Young-diagram inequalities for the SU(3) kagome strip

For each n ∈ ℤ, the sites aₙ, bₙ, cₙ, dₙ and fₙ have three states (colours), P swaps two sites, and

H = Σₙ [P(aₙ, cₙ) + P(bₙ, cₙ) + P(cₙ, dₙ) + P(cₙ, fₙ) + P(aₙ, dₙ) + P(bₙ, fₙ) + P(dₙ, aₙ₊₁) + P(fₙ, bₙ₊₁)].

Bound the ground-state energy per cell, e, in exact rationals.

Bounds and percentage ranges are rounded outwards (lower ends down, upper ends up), but values after ≈ are rounded to the nearest. The gap and percentages come from the printed bounds.

Averaged over n, let x = ⟨P(aₙ, cₙ) + P(bₙ, cₙ) + P(cₙ, dₙ) + P(cₙ, fₙ)⟩/4, y = ⟨P(aₙ, dₙ) + P(bₙ, fₙ)⟩/2 and z = ⟨P(dₙ, aₙ₊₁) + P(fₙ, bₙ₊₁)⟩/2, so that e = 4x + 2y + 2z. A block here is two groups of sites, with one coupling inside each and one between them. The sum P(A) of all swaps in a group equals Σ(column − row) over the boxes of its Young diagram, which has at most three rows and is written by row lengths. The swaps across are P(A; B) = P(A ∪ B) − P(A) − P(B), and α⊗β → γ gives the diagrams of A, B and A ∪ B. A block's lowest level, averaged over its images under the lattice's symmetries, is a linear inequality on the means, and a linear program combines these.

Single bonds give x ≥ −1, y ≥ −1 and z ≥ −1, so e ≥ −4 − 2 − 2 = −8. Such blocks of three gain nothing in x, y and z alone.

Blocks of four sites:
- P(a₁, b₁, d₁; c₁) is least for [21]⊗[1] → [211], at −2 − 0 = −2, so x ≥ −2/3 (the last optimum had −1).
- P(a₁, c₁, a₂; d₁) is least for [21]⊗[1] → [211], at −2 − 0 = −2, so x + y + z ≥ −2 (was −3).
Then e = 2x + 2(x + y + z) ≥ −4/3 − 4 = −16/3 ≈ −5.3333. An optimal point is x = −2/3, y = −1, z = −1/3.

Blocks of five sites:
- P(a₁, b₁, d₁, f₁; c₁) is least for [22]⊗[1] → [221], at −2 − 0 = −2, tied with [31]⊗[1] → [311], so x ≥ −1/2 (was −2/3).
Then e = 2x + 2(x + y + z) ≥ −1 − 4 = −5. An optimal point is x = −1/2, y = −1, z = −1/2. Such blocks of six gain nothing in x, y and z alone.

All two-group blocks of up to six among seven consecutive sites (ordered a₁, b₁, c₁, d₁, f₁, a₂, …), with 12 unknowns, stay at −5.

From above, take products of antisymmetrized blocks. A swap is −1 inside one, and between blocks its mean is the chance of equal colours. Periods of 1 and 2 cells were searched.
- Single sites, repeated every cell: give colour 1 to a₁, b₁, colour 2 to c₁ and colour 3 to d₁, f₁. Then x = 0, y = 0 and z = 0, so e ≤ 0.
- Pairs, repeated every two cells: antisymmetrize a₁d₁ in colours {1, 2}, b₁f₁ in colours {1, 2}, a₂d₂ in colours {1, 3} and b₂f₂ in colours {1, 3}; give colour 2 to c₂ and colour 3 to c₁. Then x = 0, y = −1 and z = 1/4, so e ≤ −3/2 = −1.5.
- Up to three sites, repeated every two cells: antisymmetrize b₁c₁f₁ in a singlet, d₁a₂ in colours {1, 2}, b₂c₂f₂ in a singlet and d₂a₃ in colours {1, 3}. Then x = (−4×1 + 4×1/3)/8 = −1/3, y = (2×1/4 − 2×1)/4 = −3/8 and z = (−2×1 + 2×1/3)/4 = −1/3, so e ≤ −11/4 = −2.75.

Numerically, weighted clusters of 9 sites certify e ≥ −4.374 (0.2 s for the best cluster tried), and a matrix-product state of bond dimension 32 certifies e ≤ −3.973 (4 s). The gap between the rational bounds −5 and −11/4 is 2.25, about 34% of the best upper bound's depth below the infinite-temperature energy of 8/3. By the numerical bounds, the rational lower bound's own error is 27 to 46% of that gap.

The matrix-product state has x = −0.471, y = −0.839 and z = −0.205 (uncertified). Its excess over −5, which includes its own error, is the sum of each inequality's slack times its multiplier:

inequality | slack | multiplier | product
x ≥ −1/2 | 0.029 | 2 | 0.058
x + y + z ≥ −2 | 0.485 | 2 | 0.970

These products, from the rounded means, add up to 1.028.

With coupling J on the z bonds, e = 4x + 2y + 2Jz. The inequalities above give:

J | optimal x, y, z | e ≥
0 to 1 | −1/2, −1, −1/2 | −4 − J
1 to 4 | −1/2, −1/2, −1 | −3 − 2J